Vibrational levels v = 0 to 9 of ¹³⁹La⁸¹Br

The ¹Σ⁺ state of ¹³⁹La⁸¹Br, not rotating, is modelled in cm⁻¹ on the whole line by

H = −0.4748 d²/dx² + V, V = 28560y² − 100y³ + 1800y⁴ + 1200y⁵ + 600y⁶, y = 1 − e⁻ˣ < 1.

Here x = 1.2(r − 2.709) for a bond length r in Å, and the reduced mass 51.131 u gives the kinetic coefficient K = 0.4748. V was fitted to CCSD(T)/def2-TZVPP energies from 2.47 to 3.04 Å (rms error 0.06 cm⁻¹ about its unrounded minimum) and made to keep a single well outside that range; the rounded numbers define H.

Enclose the eigenvalues E₀ < … < E₉. Could a single Morse curve have these 10 levels? All claims are about this model, not about experiment.

Bounds, including derived ones and any figure marked "at least", are rounded outwards (lower ones down, upper ones up). Unless stated otherwise, widths and differences come from the printed numbers.

A lower bound on E₉ from a trial function needs one on E₁₀ first. The Morse curve M = 28700y² − 4 lies under V, since V − M ≈ 4 − 140y² − 100y³ + 1800y⁴ + 1200y⁵ + 600y⁶ is never negative for y ≤ 1 (Sturm's theorem). Its levels, 233.4674(v + ½) − 0.4748(v + ½)² − 4, are lower bounds by the min–max principle: E₀ ≥ 112.6, E₁ ≥ 345.1, E₂ ≥ 576.7, E₃ ≥ 807.3, E₄ ≥ 1036.9, E₅ ≥ 1265.7, E₆ ≥ 1493.4, E₇ ≥ 1720.2, E₈ ≥ 1946.1, E₉ ≥ 2171.0 and E₁₀ ≥ 2395.0.

As trial functions take φ_v = exp(−(245.29 − v)x − 245.8e⁻ˣ) L_v^(490.58 − 2v)(491.6e⁻ˣ), with L a Laguerre polynomial. They are the eigenfunctions of a Morse curve close to 28686(y − 4.07×10⁻⁵)², and their mean energies ε and variances σ² are rational. Kato's inequalities, ε − σ²/(β − ε) ≤ E_v ≤ ε + σ²/(ε − α) for E_(v−1) ≤ α < ε < β ≤ E_(v+1), pass each level's best bound so far to its neighbour. Going down, the first step is 2173.702350 − 1.5693/(2395.0 − 2173.702350) for E₉. Going up from E₀ ≤ 116.35218, the first step is 348.385524 + 0.2126/232.033344 for E₁.

v | ε | σ² | lower | upper
0 | 116.352173 | 0.09688 | 116.35175 | 116.35218
1 | 348.385524 | 0.2126 | 348.38460 | 348.38645
2 | 579.555892 | 0.39018 | 579.55419 | 579.55758
3 | 809.864707 | 0.54243 | 809.86234 | 809.86707
4 | 1039.313379 | 0.62278 | 1039.31065 | 1039.31610
5 | 1267.903294 | 0.62867 | 1267.90053 | 1267.90605
6 | 1495.635816 | 0.60470 | 1495.63315 | 1495.63848
7 | 1722.512289 | 0.64570 | 1722.50943 | 1722.51514
8 | 1948.534033 | 0.89945 | 1948.53003 | 1948.53802
9 | 2173.702350 | 1.5693 | 2173.69525 | 2173.70932

Lehmann's method uses all functions at once: if (H − λ)(H − 2395.0) is negative on a j-dimensional space, at least j levels lie between λ and 2395.0, and as at most 10 lie below that, E_(10−j) > λ. Take exp(−(236.29 + k)x − 245.8e⁻ˣ) for k = 0, …, N − 1, which span φ₀ to φ₉ at N = 10. With Ritz values from above, the widths for some of the levels, in parts per million of the fundamental (232.0 cm⁻¹), are as follows. The first row is the table above, and the others are taken before rounding. Only the first row's time includes optimizing the exponents.

functions | E₀ | E₁ | E₄ | E₇ | E₈ | E₉ | time
one each | 1.9 | 8.0 | 23 | 25 | 34 | 61 | 0.98 s
N = 10 | <0.001 | <0.001 | 0.0052 | 2.8 | 6.9 | 27 | 10 ms
N = 14 | <0.001 | <0.001 | <0.001 | <0.001 | <0.001 | 1.4 | 10 ms
N = 18 | <0.001 | <0.001 | <0.001 | <0.001 | <0.001 | <0.001 | 20 ms

For v = 5 and 6, ε is provably below E_v (by up to 0.00013), so the mean alone would have been a false upper bound. The best of these enclosures for ¹³⁹La⁸¹Br, rounded outwards, are:

v | E_v | E_v − 2E_(v−1) + E_(v−2)
0 | [116.35195, 116.35196] | –
1 | [348.38509, 348.38510] | –
2 | [579.55547, 579.55548] | [−0.86278, −0.86274]
3 | [809.86444, 809.86445] | [−0.86143, −0.86139]
4 | [1039.31332, 1039.31333] | [−0.86011, −0.86007]
5 | [1267.90341, 1267.90342] | [−0.85881, −0.85877]
6 | [1495.63595, 1495.63596] | [−0.85757, −0.85753]
7 | [1722.51217, 1722.51218] | [−0.85634, −0.85630]
8 | [1948.53327, 1948.53328] | [−0.85514, −0.85510]
9 | [2173.70043, 2173.70044] | [−0.85396, −0.85392]

A Morse spectrum has equal second differences, so these levels are not one. Extrapolating it from the lowest three gives 36E₂ − 63E₁ + 28E₀ for v = 9. That lies in [2173.5902, 2173.5915], and is too low by at least 0.10 cm⁻¹.

Gaps and ratios use the printed bounds unless stated. Intermediate decimals and uncertified values are each rounded from full precision.